Lower bounds from spin-reflection positivity for a C₁₂H₁₂ non-Kekulé diradical with one square in the Hubbard model

The molecule is C₁₂H₁₂, with the SMILES [CH2]C(=C)C1=C(C=C)C([CH2])=C1C=C. Its 12 carbons, numbered in that order, have one π orbital each, and the 12 bonds are 1–2–3, 4–5–6–7, 8–9, 10–11–12, 2–4, 4–10, 5–8 and 8–10. The Hamiltonian is H = −t Σ hᵢⱼ + U Σ nᵢ↑nᵢ↓, where hᵢⱼ = Σσ (c†ᵢσ cⱼσ + h.c.) hops along a bond. Here t = 1 and U = 3, so energies are in units of t.

E(M) is the lowest energy of this finite lattice model with 12 π electrons and Sᶻ = M, that is, with total spin at least M. We certify these energies and the spin gap.

Bounds are rounded outwards (lower ones down, upper ones up), unless marked ≈. Differences and percentages come from the printed numbers, and errors marked < are rounded up.

Atoms 1, 3, 4, 6, 8 and 11 form one sublattice, against six in the other, and we start from half the difference, M = 0. Exchange particles and holes for the down spins, with a sign on one sublattice. A state becomes a 924×924 matrix W, indexed by the occupations a of six up electrons and b of six down holes. H acts as L(W) = TW + WT + D∘W, where T is the spinless hopping, ∘ multiplies entries, and D(a, b) = 18 − 3a·b. The cross term is minus a Gram matrix.

Replacing a Hermitian W by |W| can't raise that term and changes no other, so some lowest state has W₀ ⪰ 0 (Lieb). If W ≻ 0 and L(W) ⪰ eW, then E(0) tr(W₀W) = tr(W₀L(W)) ≥ e tr(W₀W). This matrix form of Barta's bound needs only 924×924 factorizations for 853,776 amplitudes. The Hückel levels are ±2.4903, ±1.5953, ±1.4142, ±1, ±0.5034 and 0 (twice). W = 1 has L(W) = 2T, so the lowest six give e ≈ 2×(−7.0032) = −14.0064. The best determinant found gives −6.76023 and a converged Lanczos vector −7.76130. Errors below are measured from the latter, as shares of the correlation energy between the two, 1.00107.

The matrix exp(−βT) is a projected spin-density-wave state, and multiplying its entries by exp(−gD), a Gutzwiller factor, keeps it positive. With tr W² = 1 and δ = 10⁻⁷ added to the diagonal, the largest e and the Rayleigh quotient bracket E(0) (a dash is below −100):

β | g = 0 | g = 0.05 | g = 0.1 | g = 0.2 | g = 0.3
0.3 | [−9.8, −5.4] | [−10.2, −5.0] | [−10.6, −4.5] | [−11.3, −3.6] | [−11.9, −2.8]
0.5 | [−12.5, −6.7] | [−8.9, −6.5] | [−9.3, −6.1] | [−10.2, −5.2] | [−10.9, −4.2]
0.7 | [−45, −7.00] | [−13.5, −7.10] | [−8.56, −6.98] | [−9.4, −6.3] | [−10.2, −5.3]
1.5 | [–, −6.3] | [−49, −7.03] | [−20, −7.43] | [−9.1, −7.53] | [−9.3, −6.90]
3 | [–, −5.8] | [−64, −6.5] | [−31, −7.13] | [−17.3, −7.54] | [−14.2, −7.15]
10 | [–, −5.5] | [–, −6.3] | [−83, −6.95] | [−54, −7.42] | [−58, −7.10]

The best lower bound here, at β = 0.7 and g = 0.1, errs by 80%, and the best upper bound, at β = 3 and g = 0.2, by 22%. The latter state's own lower bound is worse than that of W = 1. Lanczos vectors grown from W = 1 needn't be positive, so δ is tuned for their lower bounds.

steps | least eigenvalue of W | δ | E(0) ≥ | error | E(0) ≤ | error
4 | −0.02 | 0.03 | −9.66 | 190% | −6.484 | 128%
8 | −0.007 | 0.03 | −9.31 | 155% | −7.583 | 18%
12 | −0.003 | 0.1 | −10.75 | 299% | −7.729 | 3.2%
16 | −0.001 | 0.01 | −9.88 | 212% | −7.7555 | 0.58%
24 | −8×10⁻⁵ | 3×10⁻⁴ | −8.08 | 32% | −7.76121 | 0.0090%
32 | 9×10⁻⁷ | 3×10⁻⁵ | −7.798 | 3.7% | −7.76130 | <0.0010%

After 87 Lanczos steps, W's eigenvalues begin 0.555, 0.555, 0.187, 0.187 and 0.187. With δ = 10⁻⁹ it proves −7.76131 ≤ E(0) ≤ −7.76130, in 12 s. Other sectors go the same way.

M | size of W | free electrons | E(M) ≥ | E(M) ≤ | E(M) − E(M − 1)
0 | 924 | −14.0064 | −7.7614 | −7.7613 | –
1 | 792 | −14.0064 | −7.7185 | −7.7184 | [0.0428, 0.0430]
2 | 495 | −12.9996 | −7.2176 | −7.2175 | [0.5008, 0.5010]
3 | 220 | −10.9996 | −6.1354 | −6.1353 | [1.0821, 1.0823]
4 | 66 | −8.1712 | −4.6438 | −4.6437 | [1.4915, 1.4917]
5 | 12 | −4.9806 | −2.8490 | −2.8489 | [1.7947, 1.7949]
6 | 1 | 0.0000 | 0.0000 | 0.0000 | [2.8489, 2.8490]

So the ground state is a singlet, and the lowest state of higher spin is 0.0428 to 0.0430 above it, against 0.0000 for free electrons.